Bottom of the lowest band, from local energies, in a hexagonal lattice with plane group p6

A particle in the infinite continuum has H = −∇² + V, where

V = −0.2 C₁ + 0.2 C₂ + 0.2 C₃
C₁ = cos(2x − y) + cos(x − 2y) + cos(x + y)
C₂ = cos 2x + cos 2y + cos(2x − 2y)
C₃ = cos(3x − y) + cos(2x − 3y) + cos(x + 2y)

The coordinates are the phases bᵢ·r of the cell's reciprocal basis, so ∇² = ∂x² + ∂x∂y + ∂y², with energies in units of ħ²b₁²/2m. Reciprocal vectors G = (h, j) have integer entries, and |G|² = h² + hj + j². Bound the least energy E₀, which is measured from V's mean.

Bounds are rounded outwards (lower ones down, upper ones up). Percentages come from the printed numbers.

Term by term V ≥ −(0.2×3 + 0.2×3 + 0.2×3) = −1.8, and subdividing the cell proves V ≥ v = −1.21. To improve on E₀ ≥ −1.21, write H = (∇ + ∇S)†·(∇ + ∇S) + ε, with S real and periodic. Here ε = V + ∇²S − |∇S|² is the local energy of exp(−S). The first term is nonnegative and annihilates exp(−S), so min ε ≤ E₀ ≤ max ε (Barta).

Build S from C₁, C₂ and C₃. Each symmetrized wave C below has −∇²C = tC, so its coefficient in ∇Cᵢ·∇Cⱼ is that in CᵢCⱼ times (tᵢ + tⱼ − t)/2.

wave | t | size at most
C₁ | 3 | 3
C₂ | 4 | 3
C₃ | 7 | 3
C₄ = cos x + cos y + cos(x − y) | 1 | 3
C₅ = cos(3x − 2y) + cos(2x + y) + cos(x − 3y) | 7 | 3
C₆ = cos 3x + cos 3y + cos(3x − 3y) | 9 | 3
C₇ = cos(4x − 2y) + cos(2x − 4y) + cos(2x + 2y) | 12 | 3
C₈ = cos(4x − y) + cos(3x − 4y) + cos(x + 3y) | 13 | 3
C₉ = cos(4x − 3y) + cos(3x + y) + cos(x − 4y) | 13 | 3
C₁₀ = cos 4x + cos 4y + cos(4x − 4y) | 16 | 3
C₁₁ = cos(5x − 2y) + cos(3x − 5y) + cos(2x + 3y) | 19 | 3
C₁₂ = cos(5x − 3y) + cos(3x + 2y) + cos(2x − 5y) | 19 | 3
C₁₃ = cos(5x − y) + cos(4x − 5y) + cos(x + 4y) | 21 | 3
C₁₄ = cos(5x − 4y) + cos(4x + y) + cos(x − 5y) | 21 | 3
C₁₅ = cos(6x − 2y) + cos(4x − 6y) + cos(2x + 4y) | 28 | 3

C₁² = 3/2 + C₁ + C₆ + (1/2) C₇, so |∇C₁|² = 9/2 + (3/2) C₁ − (3/2) C₆ − (3/2) C₇
C₁C₂ = C₄ + (1/2) C₃ + (1/2) C₅ + (1/2) C₈ + (1/2) C₉, so ∇C₁·∇C₂ = 3 C₄ − (3/2) C₈ − (3/2) C₉
C₁C₃ = (1/2) C₄ + (1/2) C₂ + (1/2) C₅ + (1/2) C₉ + (1/2) C₁₀ + (1/2) C₁₁, so ∇C₁·∇C₃ = (9/4) C₄ + (3/2) C₂ + (3/4) C₅ − (3/4) C₉ − (3/2) C₁₀ − (9/4) C₁₁
C₂² = 3/2 + C₂ + C₇ + (1/2) C₁₀, so |∇C₂|² = 6 + 2 C₂ − 2 C₇ − 2 C₁₀
C₂C₃ = (1/2) C₄ + (1/2) C₁ + (1/2) C₆ + (1/2) C₉ + (1/2) C₁₂ + (1/2) C₁₃, so ∇C₂·∇C₃ = (5/2) C₄ + 2 C₁ + (1/2) C₆ − (1/2) C₉ − 2 C₁₂ − (5/2) C₁₃
C₃² = 3/2 + C₃ + C₁₄ + (1/2) C₁₅, so |∇C₃|² = 21/2 + (7/2) C₃ − (7/2) C₁₄ − (7/2) C₁₅

For S = s₁C₁ + s₂C₂ + s₃C₃, ε has mean −4.5 s₁² − 6 s₂² − 10.5 s₃², and its terms include C₁ times −0.2 − 3 s₁ − 1.5 s₁² − 4 s₂s₃, C₂ times 0.2 − 4 s₂ − 3 s₁s₃ − 2 s₂² and C₃ times 0.2 − 7 s₃ − 3.5 s₃².

The coefficients −1/15, 0.05 and 1/35 would make ∇²S cancel V. Tuned for a term-by-term estimate, S = −0.071 C₁ + 0.05 C₂ + 0.028 C₃ gives
ε = −0.0459165 − 0.0001615 C₁ + 0.000964 C₂ + 0.001256 C₃ + 0.023246 C₄ + 0.002982 C₅ + 0.0061615 C₆ + 0.0125615 C₇ − 0.01065 C₈ − 0.012232 C₉ − 0.000964 C₁₀ − 0.008946 C₁₁ + 0.0056 C₁₂ + 0.007 C₁₃ + 0.002744 C₁₄ + 0.002744 C₁₅.
The waves add up to at most 0.29464 in size, so E₀ ≥ −0.3406.

Tuned for the true minimum, S = −0.076 C₁ + 0.042 C₂ + 0.025 C₃ gives
ε = −0.0431385 + 0.015136 C₁ + 0.034172 C₂ + 0.0228125 C₃ + 0.022452 C₄ + 0.00285 C₅ + 0.007614 C₆ + 0.012192 C₇ − 0.009576 C₈ − 0.011376 C₉ − 0.002172 C₁₀ − 0.00855 C₁₁ + 0.0042 C₁₂ + 0.00525 C₁₃ + 0.0021875 C₁₄ + 0.0021875 C₁₅.
At (0, π/2), ε ≈ −0.1181, and subdivision proves −0.1244 ≤ ε ≤ 0.256 everywhere.

Since min ε is concave in S, it can be maximized numerically, and then proved by subdivision. The listed waves join S in order of their terms' sizes in the last ε above. The shortfall is measured from the upper end of −0.047082 ≤ E₀ ≤ −0.047081, which Ritz's method and a Schur complement give in 453 fully symmetric functions (the ground state is positive, so it has that symmetry).

waves in S | rounded coefficients of C₁, C₂, C₃ | E₀ ≥ | relative shortfall | time
C₁, C₂ and C₃ | −0.076, 0.042, 0.025 | −0.1243 | 164% | 50 ms
+ C₄, C₇ | −0.069, 0.049, 0.026 | −0.1018 | 116% | 62 ms
+ C₈, C₉, C₁₁ | −0.071, 0.047, 0.027 | −0.0687 | 46% | 95 ms
+ C₅, C₆, C₁₀, C₁₂, C₁₃, C₁₄, C₁₅ | −0.072, 0.049, 0.028 | −0.0509 | 8.1% | 0.1 s
+ 15 more from the previous row's ε | −0.072, 0.050, 0.028 | −0.04729 | 0.44% | 0.5 s

The dual of the first row minimizes the energy over densities subject only to the uncertainty relation ⟨−∇²⟩ ≥ (9/4) ⟨C₁⟩²/⟨9/2 + (3/2) C₁ − (3/2) C₆ − (3/2) C₇⟩ and those for other mixtures of C₁, C₂ and C₃. These means are uncertified:

mean of | relaxed density | ground state
C₁ | 0.58 | 0.25
C₂ | −0.39 | −0.15
C₃ | −0.24 | −0.09
−∇² | 0.12 | 0.052

Second-order perturbation theory gives −0.2²×(3/2)/3 − 0.2²×(3/2)/4 − 0.2²×(3/2)/7 ≈ −0.04357, which is provably too high, by about 7.5% of |E₀|.